The ground-state spin of Mn₉ as a triangular cupola

All 9 sites are Mn³⁺ (s = 2). H = Σ J Sᵢ·Sⱼ over 15 bonds (model values, cm⁻¹):
J = 10 on 1–2, 1–6, 1–7, 2–3, 2–7, 3–4, 3–8, 4–5, 4–8, 5–6, 5–9, 6–9, 7–8, 7–9, 8–9
Without diagonalizing, which total spin from 0 to 18 has the least energy E(S)? M is the total Sᶻ.

Bounds are rounded outwards (lower ones down, upper ones up). Differences and the percentage come from the printed bounds.

Lieb–Mattis fails on the loop 1–2–7–1, with its 3 antiferromagnetic bonds. A best collinear state turns 2, 4, 6, 7 down and frustrates 2–7, 3–8, 5–9, 8–9, for an energy −600 + 2×160 = −280 and |M| = 2.

S(A) sums the spins on the sites A, and a ⊗ b → c gives the sizes of two spins and of their sum. In a coupled state Sᵢ acts as gᵢS(A) (projection theorem), with g = 1 at first. Joining A to B adds the energy K times the product S(A)·S(B), where K = Σ J gᵢgⱼ over the bonds between them:
  Align S(1,9) to 4: g = 1/2.
  Align S(2,8) to 4: g = 1/2.
  S(2,8) with S₃, 4 ⊗ 2 → 2: product (6 − 20 − 6)/2 = −10, K = 2×10×(1/2) = 10, energy −100; g scales by (20 − 10)/6 = 5/3 and −2/3.
  S(2,3,8) with S₇, 2 ⊗ 2 → 2: product (6 − 6 − 6)/2 = −3, K = 2×10×(5/6) = 50/3, energy −50; g scales by 1/2 and 1/2.
  S(1,9) with S(2,3,7,8), 4 ⊗ 2 → 2: product (6 − 20 − 6)/2 = −10, K = 2×10×(5/12)×(1/2) + 2×10×(1/2)×(1/2) = 55/6, energy −275/3; g scales by (20 − 10)/6 = 5/3 and −2/3.
  S(1,2,3,7,8,9) with S₆, 2 ⊗ 2 → 1: product (2 − 6 − 6)/2 = −5, K = 2×10×(5/6) = 50/3, energy −250/3; g scales by 1/2 and 1/2.
  S(1,2,3,6,7,8,9) with S₄, 1 ⊗ 2 → 3: product (12 − 2 − 6)/2 = 2, K = 10×(1/9) + 10×(−5/36) = −5/18, energy −5/9; g scales by (2 + 2)/12 = 1/3 and 2/3.
  S(1,2,3,4,6,7,8,9) with S₅, 3 ⊗ 2 → 1: product (2 − 12 − 6)/2 = −8, K = 10×(2/3) + 10×(1/6) + 10×(5/36) = 175/18, energy −700/9.
So min E ≤ −100 − 50 − 275/3 − 250/3 − 5/9 − 700/9 = −1210/3, with S = 1. A matrix-product state certifies E(0) ≤ −441.5. Any sector with a lower bound above that is out.

Split H − 40M into solvable pieces, whose minima add up to a lower bound. M′ is a piece's own M:
  10 S₁·S₆ − 20M′ is least at 2 ⊗ 2 → 1: 10×(−5) − 20×1 = −70; likewise S₂·S₃ and S₄·S₅
  5 S(1,2,7)² − 20M′ is least at spin 1: 5×2 − 20×1 = −10; likewise S(3,4,8)² and S(5,6,9)²
  5 S(7,8,9)² − 20M′ is least at spin 1: 5×2 − 20×1 = −10
The pieces' fields total 2×20 = 40 on every site. Subtract the squares' s(s+1) terms, 360. The sum is −3×70 − 3×10 − 10 − 360 = −610, so at M = S, E(S) ≥ −610 + 40S. That reaches −441.5 at S ≈ 4.21, and excludes S ≥ 5.

A moment bound minimizes ⟨H⟩ requiring only ⟨O†O⟩ ≥ 0 for spin polynomials O of a given degree (at degree 3, scalars and vectors on connected sites), and that S² acts as S(S+1) in the moments used. Optimality adds two facts about a sector's lowest state: ⟨[H, Sᵢ·Sⱼ×Sₖ]⟩ = 0, and ⟨[O, [H, O]]⟩ ≥ 0 for O = Σ c Sᵢ·Sⱼ. Certified bounds on E(S) (costs are for S = 0), with a dash where one wasn't run:
S | multiplets | degree 1 (8 moments, <0.1 s) ≥ | degree 2 (132, 0.1 s) ≥ | + optimality (132, 0.2 s) ≥ | + degree 3 (779, 1 s) ≥ | trial ≤
0 | 4600 | −540.01 | −456.82 | −454.23 | −446.57 | −441.50
1 | 13,140 | −534.17 | −451.41 | −448.58 | −441.50 | −434.77
2 | 19,845 | −522.51 | −439.65 | – | – | –
3 | 23,940 | −505.01 | −421.51 | – | – | –
4 | 25,200 | −481.67 | −397.11 | – | – | –
The spins not listed are already excluded.

Degree 1 removes none; degree 2 removes S = 2, 3 and 4; optimality removes none; degree 3 removes none. E(0) is enclosed to 5.07 cm⁻¹ (1.1% of 441.5). The bounds don't decide between S = 0 and 1. The trial energy for S = 1 is 6.73 cm⁻¹ above that for 0, and E(1) is enclosed to 6.73. The collinear 2 is ruled out.

Uncertified, symmetrized ⟨Sᵢ·Sⱼ⟩ at S = 0 in the last relaxation (trial state in brackets), for one bond of each symmetry class: −2.29 (−2.31) on 1–2, −5.00 (−4.94) on 1–6, −2.54 (−2.49) on 1–7, −2.52 (−2.49) on 7–8.